Confining the equilibrium size of ¹B₁ in two electrons on three charges 3/4 (isosceles triangle with apex angle 120°)

Two electrons move in the continuum around fixed point charges: X(1) and X(3) are each a distance R from X(2), at an angle of 120°. In atomic units Ĥ = h₁ + h₂ + 1/r₁₂ + C/R, with h = −∇²/2 − (3/4)/r_X(1) − (3/4)/r_X(2) − (3/4)/r_X(3). Here C/R is the centres' exact repulsion, so C is 2·(9/16)/1 + (9/16)/1.732 ≈ 1.450. The point group is C2v, with X(1) at (0, 0.87, −0.17)R, X(2) at (0, 0, 0.33)R and X(3) at (0, −0.87, −0.17)R. E(R) is the lowest level in ¹B₁ (transforming like x). Where is its minimum, with the shape held fixed?

Bounds are rounded outwards (lower ones down, upper ones up), C is rounded down in the bound for small R, and each chord's constant term comes from its rounded slope. Gaps and the percentage come from the printed numbers, and the gaps are rounded up.

At each size, h is replaced by certified lower bounds on its levels, and 1/r₁₂ by the smaller (Q r₁₂ Q)⁻¹ on a set Q of orbital pairs. That is Bazley's lower bound on E, and it also gives a ρ below the next level. A normalized ψ of K correlated Gaussians gives the upper bound λ, with residual r = (Ĥ − λ)ψ. For a shift c that makes Ĥ + c positive, (Ĥ − E)(Ĥ − ρ)/(Ĥ + c) ≥ 0. This weighted form of Temple's inequality puts E within the gap μ(ρ + c)/(ρ − λ) of λ, for a certified μ ≥ ⟨r|(Ĥ + c)⁻¹|r⟩, rounded up far enough to cover the rounding of λ. An uncertified scan with a small basis locates the well and guides the choice of sizes. At R = 2.48, where ρ = −0.448 and c = 2.126:

K | λ | weighted gap
8 | −0.4816 | 0.00685·1.678/0.0336 ≤ 0.3421
16 | −0.4841 | 0.00133·1.678/0.0361 ≤ 0.0619
32 | −0.4847 | 0.000246·1.678/0.0367 ≤ 0.0113
64 | −0.48480 | 4.62×10⁻⁵·1.678/0.03680 ≤ 0.00211
128 | −0.484818 | 8.90×10⁻⁶·1.678/0.036818 ≤ 0.000406
256 | −0.484821 | 2.44×10⁻⁶·1.678/0.036821 ≤ 0.000112

The well's lowest upper bound is U = −0.484821, at R = 2.48. Other sizes, each with its own c, can do with fewer Gaussians where they lie well above that:

R | Bazley | ρ | K | λ | weighted gap | best lower bound L | seconds
1 | −0.2213 | −0.165 | 8 | −0.2148 | 0.00607·3.086/0.0498 ≤ 0.3762 | −0.2213 | 12
1.85 | −0.4700 | −0.423 | 64 | −0.46631 | 4.32×10⁻⁵·1.944/0.04331 ≤ 0.00194 | −0.46825 | 20
2.28 | −0.4868 | −0.446 | 256 | −0.483530 | 2.81×10⁻⁶·1.749/0.037530 ≤ 0.000131 | −0.483661 | 96
2.4 | −0.4877 | −0.447 | 256 | −0.484640 | 2.89×10⁻⁶·1.719/0.037640 ≤ 0.000132 | −0.484772 | 97
2.48 | −0.4874 | −0.448 | 256 | −0.484821 | 2.44×10⁻⁶·1.678/0.036821 ≤ 0.000112 | −0.484933 | 110
2.56 | −0.4873 | −0.449 | 256 | −0.484633 | 2.63×10⁻⁶·1.655/0.035633 ≤ 0.000123 | −0.484756 | 90
2.7 | −0.4871 | −0.450 | 256 | −0.483585 | 2.40×10⁻⁶·1.624/0.033585 ≤ 0.000117 | −0.483702 | 88
3.2 | −0.4780 | −0.455 | 128 | −0.475189 | 1.12×10⁻⁵·1.542/0.020189 ≤ 0.000856 | −0.476045 | 33
4 | −0.4584 | −0.447 | 16 | −0.4556 | 0.00154·1.461/0.0086 ≤ 0.2617 | −0.4584 | 12
5 | −0.4684 | −0.470 | 32 | −0.434 | no bound | −0.4684 | 8.8
7 | −0.4541 | −0.455 | 32 | −0.404 | no bound | −0.4541 | 33
9.5 | −0.4157 | −0.417 | 32 | −0.389 | no bound | −0.4157 | 11
20 | −0.4011 | −0.402 | 32 | −0.368 | no bound | −0.4011 | 19

Scaling lengths by R turns R²Ĥ into a kinetic energy plus R times a fixed potential, so R²E is concave and lies above its chords. Between sizes a and b, R²(E − U) is therefore at least its own chord less |U|(R − a)(b − R). Give each size with L > U the reach w = R√((L − U)/|U|), rounded down. By Cauchy–Schwarz, E stays above U between two sizes whose reaches add up to more than the step between them:

R | L − U | w | w + next w, against the step
1 | 0.263521 | 0.737 | 1.079 > 0.85
1.85 | 0.016571 | 0.342 | 0.453 > 0.43
2.28 | 0.001160 | 0.111 | 0.1351 > 0.12
2.4 | 0.000049 | 0.0241 | —
2.48 | −0.000112 | no reach | —
2.56 | 0.000065 | 0.0296 | 0.1586 > 0.14
2.7 | 0.001119 | 0.129 | 0.559 > 0.5
3.2 | 0.008776 | 0.43 | 1.363 > 0.8
4 | 0.026421 | 0.933 | 1.853 > 1
5 | 0.016421 | 0.92 | 2.68 > 2
7 | 0.030721 | 1.76 | 5.34 > 2.5
9.5 | 0.069121 | 3.58 | 11.89 > 10.5
20 | 0.083721 | 8.31 | —

For small R, uniting the centres and dropping the electrons' repulsion (1s², charge 9/4) gives E ≥ −5.0625 + 1.4497/R, which is at least −0.24 up to R = 0.3. Its reach there is 0.213, and 0.95 > 0.7 joins it to R = 1. Over R ≤ 20, then, E is lowest between R = 2.4 and 2.56 (±3.2%), which proves a local minimum. The chords there, rounded down to R²E ≥ 2.915071 − 2.378066R and 3.042784 − 2.429563R, keep E above −0.48500 and −0.48499, so that minimum is in [−0.48500, −0.484821]. Reaching R = 20 from there costs at least 0.083721. The minimum is at least 0.07750 above separated centres with one 1s electron on a charge 3/4 and one 1s electron on another charge 3/4 (−9/32 − 9/32 = −0.5625). Bazley's bounds alone first exceed U at R = 1.85 and 3.2, going outwards.